Slowest relaxation of exchange of single quanta between equally spaced levels

N particles react by
A + C ⇌ 2B, k = 1 forward, 3 back
A + D ⇌ B + C, k = 3 forward, 1 back
A + E ⇌ B + D, k = 1 forward, 1 back
B + D ⇌ 2C, k = 9 forward, 1 back
B + E ⇌ C + D, k = 3 forward, 1 back
C + E ⇌ 2D, k = 1 forward, 3 back
at rates k·nn′/N, or k·n(n − 1)/N for like reactants. Bound the master equation's least nonzero decay rate Δ, over all compositions, as N → ∞.

All bounds are rounded outwards (lower ones down, upper ones up). The percentage width comes from the printed bounds.

Write dp/dt = −Hp/N. Detailed balance holds at A:B:C:D:E = 1:1:3:1:1, so H is similar to a sum of positive terms hᵢⱼ, one for each pair of particles. It conserves n(B) + 2n(C) + 3n(D) + 4n(E). Two particles: H = [[1,−6], [−1,6]] on AC,BB; H = [[3,−1], [−3,1]] on AD,BC; H = [[1,−1,0], [−1,10,−2], [0,−9,2]] on AE,BD,CC; H = [[3,−1], [−3,1]] on BE,CD; H = [[1,−6], [−1,6]] on CE,DD; and H = 0 on any other pair. So a pair term has norm at most 11.909.

Upper bounds. The fractions obey a′ = −ac − 3ad − ae + 3b² + bc + bd, b′ = 2ac + 3ad + ae − 6b² − bc − 10bd − 3be + c² + cd, c′ = −ac + 3ad + 3b² − bc + 18bd + 3be − 2c² − cd − ce + 3d², d′ = −3ad + ae + bc − 10bd + 3be + c² − cd + 2ce − 6d², e′ = −ae + bd − 3be + cd − ce + 3d². Near an equilibrium, linear observables are eigenfunctions up to an error of order 1/√N, so each nonzero eigenvalue x of the linearized dynamics is at least Δ. Among the species present, its matrix is minus the Jacobian. For absent species it is instead minus the rate matrix of one such particle in that background, which counts as lost when a reaction leaves two of them. A search for equilibria with low x gave these examples. By composition A:B:C:D:E,
1:0:0:0:0 has [[0,0,0,0,0], [0,0,0,0,0], [0,0,1,0,0], [0,0,0,3,0], [0,0,0,0,1]], x²(x − 1)²(x − 3) = 0, so Δ ≤ 1.
0:0:0:0:1 has [[1,0,0,0,0], [0,3,0,0,0], [0,0,1,0,0], [0,0,0,0,0], [0,0,0,0,0]], x²(x − 1)²(x − 3) = 0, so Δ ≤ 1.
1296:216:108:6:1 has [[127,−1410,1080,3672,1296], [−235,2763,−2598,−1836,−648], [90,−1299,1951,−7704,−540], [17,−51,−428,6228,−2160], [1,−3,−5,−360,2052]]/1627, so Δ ≤ 1.198.
1:1:3:1:1 has [[7,−10,0,2,1], [−10,28,−8,4,2], [0,−24,16,−24,0], [2,4,−8,28,−10], [1,2,0,−10,7]]/7, x²(7x − 30)(7x² − 56x + 64) = 0, so Δ ≤ (28 − 4√21)/7 ≤ 1.382.
1:2:12:8:16 has [[52,−32,−1,1,1], [−64,164,−32,5,5], [−12,−192,75,−75,6], [8,20,−50,131,−31], [16,40,8,−62,19]]/39, x²(2197x³ − 24843x² + 81783x − 70713) = 0, so Δ ≤ 1.357.

Lower bounds. H² sums products of pair terms that coincide (≥ 0), share one particle (T) or are disjoint (R ≥ 0). If T + tR ≥ κH for n particles and some fixed t, averaging over the n-subsets of N particles gives T + tR(n − 3)/(N − 3) ≥ κH(N − 2)/(n − 2). For large N the left side is at most H², so Δ ≥ κ/(n − 2). For n = 3, κ is the least generalized eigenvalue away from the zero mode. On the classes of connected states on which H acts, leaving out repeated spectra:
AAC,ABB: H = [[2,−6], [−2,6]], T = [[2,−6], [−2,6]], κ = 1
AAD,ABC,BBB: H = [[6,−1,0], [−6,2,−18], [0,−1,18]], T = [[18,−4,18], [−24,17,−234], [6,−13,216]], κ² − 15κ + 35 = 0, κ = (15 − √85)/2
AAE,ABD,ACC,BBC: H = [[2,−1,0,0], [−2,13,−2,−2], [0,−9,4,−6], [0,−3,−2,8]], T = [[2,−4,0,2], [−8,64,−6,−22], [0,−27,10,−12], [6,−33,−4,32]], 5κ³ − 45κ² + 102κ − 53 = 0, κ = 0.7431
ABE,ACD,BBD,BCC: H = [[4,−1,−2,0], [−3,5,−6,−2], [−1,−1,26,−2], [0,−3,−18,4]], T = [[7,−3,−32,4], [−9,17,−102,2], [−16,−17,440,−34], [18,3,−306,28]], 22κ³ − 447κ² + 1296κ − 547 = 0, κ = 0.5093
ACE,ADD,BBE,BCD,CCC: H = [[3,−6,−6,−1,0], [−1,12,0,−1,0], [−1,0,12,−1,0], [−1,−6,−6,12,−6], [0,0,0,−9,6]], T = [[6,−42,−42,8,0], [−7,90,12,−19,6], [−7,12,90,−19,6], [8,−114,−114,84,−36], [0,54,54,−54,24]], (2κ − 13)(4κ³ − 51κ² + 90κ + 92) = 0, κ = −0.7157
That proves nothing.
For n = 4, t = 1, κ is the least generalized eigenvalue away from the zero mode. On the worst classes of connected states on which H acts, leaving out repeated spectra:
AAAC,AABB: H = [[3,−6], [−3,6]], T + R = [[6,−12], [−6,12]], κ = 2
AAAE,AABD,AACC,ABBC,BBBB: H = [[3,−1,0,0,0], [−3,16,−2,−2,0], [0,−9,6,−6,0], [0,−6,−4,9,−36], [0,0,0,−1,36]], T + R = [[6,−8,0,2,0], [−24,146,−12,−30,72], [0,−54,28,−30,216], [18,−90,−20,96,−1368], [0,6,4,−38,1080]], 6κ⁴ − 275κ³ + 3204κ² − 12024κ + 12064 = 0, κ = 1.584
AABE,AACD,ABBD,ABCC,BBBC: H = [[5,−1,−2,0,0], [−3,9,−6,−2,0], [−2,−2,29,−2,−3], [0,−6,−18,6,−18], [0,0,−3,−2,21]], T + R = [[16,−6,−40,4,6], [−18,66,−144,−10,54], [−40,−48,610,−36,−102], [36,−30,−324,76,−306], [6,18,−102,−34,348]], 70κ⁴ − 3199κ³ + 46407κ² − 228838κ + 292392 = 0, κ = 1.949
AACE,AADD,ABBE,ABCD,ACCC,BBBD,BBCC: H = [[5,−6,−6,−1,0,0,0], [−1,18,0,−1,0,0,0], [−2,0,13,−1,0,−3,0], [−2,−12,−6,16,−6,−18,−4], [0,0,0,−9,9,0,−6], [0,0,−1,−1,0,48,−2], [0,0,0,−3,−3,−27,12]], T + R = [[20,−84,−60,2,0,36,4], [−14,252,12,−29,6,18,4], [−20,24,122,−20,6,−132,8], [4,−348,−120,214,−66,−900,−24], [0,108,54,−99,66,324,−48], [4,12,−44,−50,12,1896,−92], [6,36,36,−18,−24,−1242,148]], κ = 0.7771
AADE,ABCE,ABDD,ACCD,BBBE,BBCD,BCCC: H = [[8,−1,−2,0,0,0,0], [−6,7,−6,−2,−18,−2,0], [−2,−1,32,−2,0,−2,0], [0,−3,−18,9,0,−6,−3], [0,−1,0,0,27,−1,0], [0,−1,−6,−2,−9,29,−6], [0,0,0,−3,0,−18,9]], T + R = [[46,−9,−52,4,18,6,0], [−54,55,−132,−8,−468,−8,12], [−52,−22,778,−52,36,−100,18], [36,−12,−468,88,108,−90,−6], [6,−26,12,4,594,−50,6], [18,−4,−300,−30,−450,692,−150], [0,18,162,−6,162,−450,120]], κ = 1.363
the 8 states connected to AAEE: κ = 0.3570
So Δ ≥ 0.178.

Lower bounds on Δ as n grows. Knabe's version uses only the n-particle gap ε and the pair term's norm, and the other columns are κ/(n − 2):
n | largest matrix | gap ε of H ≥ | Knabe (ε − 11.909)/(n − 2) | t = 0 | t = 1 | t = 100 | seconds
3 | 5 | 2 | none | fails (≈ −0.72) | fails (≈ −0.72) | fails (≈ −0.72) | 0.03
4 | 8 | 2.931 | none | 0.0968 | 0.178 | 0.455 | 0.1
5 | 12 | 3.879 | none | 0.460 | 0.600 | 0.821 | 0.1
7 | 24 | 5.802 | none | 0.672 | 0.859 | 0.864 | 0.2
10 | 55 | 8.728 | none | 0.789 | 0.891 | 0.893 | 0.5
15 | 150 | 13.65 | 0.133 | 0.865 | 0.920 | 0.921 | 2

So 0.921 ≤ Δ ≤ 1, a width of 7.9% of the upper bound. A worst state (uncertified) at n = 15, t = 100 has mean composition 93:<1:≈0:≈0:7%, against 100:0:0:0:0% for the nearest tied best equilibrium above.